A massless particle in a stretched-exponential well in two dimensions: local-energy bounds for a nonlocal operator

In the continuum in two dimensions (ħ = c = 1), H = |p| + V(r), where |p| = √(−∇²) and V = −25e^(−√r). Bound the lowest level E for m = 0, |m| = 1 and |m| = 3. Gaps are relative to the binding energy.

Bounds are rounded outwards (lower ones down, upper ones up). Gaps come from the printed numbers.

Dividing out r^|m| turns each sector into the radial problem in D = 2 + 2|m| dimensions. The kernel of |p| is negative off the diagonal, so Barta's inequality survives: E ≥ inf L, with L = V + (|p|ψ)/ψ, for any positive ψ. Take ψ = z^h Q(z), with z = a²/(a² + r²), h = (D + 1)/2 and a polynomial Q. Since z^h is the Poisson kernel, |p| acts on it by a derivative in a, and further derivatives give |p|z^(h+j) = z^h Tⱼ(z)/a, with T₀ = 2hz − 1 and Tⱼ₊₁ = Tⱼ + [Tⱼ/2 − (1 − z)(hTⱼ + zTⱼ′)]/(h + j). For each number of terms, a is chosen anew and linear programs choose Q, which is rounded to integers, and interval arithmetic proves each infimum. The tables show L at a few radii, the Ritz upper bound from the same functions, and the gap between the two bounds.

For m = 0, D = 2, and the recursion starts with T₀ = −1 + 3z, T₁ = −1/3 − 2z + 5z², T₂ = −1/5 − 3z/5 − 3z² + 7z³ and T₃ = −1/7 − 12z/35 − 6z²/7 − 4z³ + 9z⁴.
- a = 0.2 and Q = 1 give L = V + (−5 + 15z) ≥ −15.4, tightest at r ≈ 0.44. This ψ has ⟨|p|⟩ = 5 and ⟨V⟩ ≈ −17.376.
- a = 0.2 and Q = 9 − 12z + 8z² give L = V + (−33 + 231z − 420z² + 280z³)/Q ≥ −13.53, tightest at r ≈ 0.17 and 0.43.
- a = 0.15 and Q = 42 − 154z + 315z² − 352z³ + 197z⁴ − 41z⁵ give L ≥ −13, tightest at r ≈ 0.076, 0.17 and 0.48.
- With two or four terms the search removed under 15% of the error, so no bound is listed.
terms | L(0.04) | L(0.12) | L(0.25) | L(0.5) | L(1.2) | lower | upper | gap | lower bound's time
1 | −11.0 | −11.7 | −14.3 | −15.3 | −13.0 | −15.4 | −12.37 | 24% | 7 ms
3 | −10.23 | −13.00 | −13.39 | −13.45 | −11.48 | −13.53 | −12.730 | 6.3% | 0.1 s
6 | −11.72 | −12.80 | −12.75 | −12.98 | −11.19 | −13 | −12.732 | 2.1% | 0.3 s
With up to eight terms Ritz reaches −12.733, which leaves a gap of 2.1% of the binding energy, itself about 12.7.

For |m| = 1, D = 4, and the recursion starts with T₀ = −1 + 5z, T₁ = −1/5 − 2z + 7z², T₂ = −3/35 − 3z/7 − 3z² + 9z³ and T₃ = −1/21 − 4z/21 − 2z²/3 − 4z³ + 11z⁴.
- a = 0.3 and Q = 1 give L = V + (−10 + 50z)/3 ≥ −11.7, tightest at r ≈ 0 and 0.68. This ψ has ⟨|p|⟩ = 20/3 and ⟨V⟩ ≈ −15.296.
- a = 0.3 and Q = 3 − 6z + 4z² give L = V + (−50 + 590z − 1260z² + 840z³)/(7Q) ≥ −9.91, tightest at r ≈ 0.22 and 0.77.
- a = 0.3 and Q = 22 − 52z + 49z² − 13z³ give L = V + (−3188 + 41050z − 105490z² + 103530z³ − 30030z⁴)/(63Q) ≥ −9.79, tightest at r ≈ 0.25 and 0.77.
- a = 0.3 and Q = 50 − 188z + 357z² − 355z³ + 163z⁴ − 20z⁵ give L ≥ −9.4, tightest at r ≈ 0.34 and 0.71.
- With two terms the search removed under 15% of the error, so no bound is listed.
terms | L(0.08) | L(0.25) | L(0.5) | L(1) | L(2.5) | lower | upper | gap | lower bound's time
1 | −6.61 | −8.66 | −11.25 | −11.15 | −8.24 | −11.7 | −8.629 | 33% | 8 ms
3 | −4.93 | −9.80 | −9.50 | −9.73 | −7.20 | −9.91 | −9.281 | 6.8% | 0.2 s
4 | −5.70 | −9.78 | −9.47 | −9.60 | −7.10 | −9.79 | −9.303 | 5.2% | 0.2 s
6 | −7.371 | −9.325 | −9.345 | −9.194 | −6.803 | −9.4 | −9.3052 | 1.0% | 0.3 s
With up to eight terms Ritz reaches −9.3068, which leaves a gap of 1.0% of the binding energy, itself about 9.31.

For |m| = 3, D = 8, and the recursion starts with T₀ = −1 + 9z, T₁ = −1/9 − 2z + 11z², T₂ = −1/33 − 3z/11 − 3z² + 13z³ and T₃ = −5/429 − 12z/143 − 6z²/13 − 4z³ + 15z⁴.
- a = 0.4 and Q = 1 give L = V + (−5 + 45z)/2 ≥ −8.7, tightest at r ≈ 1.1. This ψ has ⟨|p|⟩ = 10 and ⟨V⟩ ≈ −13.7495.
- a = 0.5 and Q = 1 + z give L = V + (−20 + 126z + 198z²)/(9Q) ≥ −8.2, tightest at r ≈ 0 and 1.2.
- a = 0.5 and Q = 4 − 11z + 9z² give L = V + (−604 + 10998z − 29304z² + 23166z³)/(99Q) ≥ −6.61, tightest at r ≈ 1.4.
- a = 0.6 and Q = 11 − 16z − 9z² + 20z³ give L = V + (−59090 + 847980z − 1018215z² − 1267695z³ + 1930500z⁴)/(3861Q) ≥ −6.29, tightest at r ≈ 0, 0.45 and 1.4.
- a = 0.6 and Q = 111 − 499z + 1008z² − 1004z³ + 420z⁴ − 23z⁵ give L ≥ −5.84, tightest at r ≈ 0, 0.38 and 0.68.
terms | L(0.15) | L(0.5) | L(1) | L(2) | L(5) | lower | upper | gap | lower bound's time
1 | 0.25 | −6.05 | −8.59 | −7.71 | −5.03 | −8.7 | −3.749 | 85% | 5 ms
2 | −1.78 | −5.47 | −7.98 | −7.33 | −4.73 | −8.2 | −5.451 | 47% | 0.1 s
3 | 1.48 | −6.07 | −6.35 | −6.24 | −3.96 | −6.61 | −5.686 | 16% | 0.2 s
4 | −0.52 | −6.16 | −6.01 | −5.99 | −3.81 | −6.29 | −5.796 | 8.5% | 0.2 s
6 | −1.637 | −5.772 | −5.813 | −5.536 | −3.517 | −5.84 | −5.7988 | 0.71% | 0.4 s
With up to eight terms Ritz reaches −5.7992, which leaves a gap of 0.70% of the binding energy, itself about 5.80.

The step from m = 0 to |m| = 1 is between 3.33 and 3.70.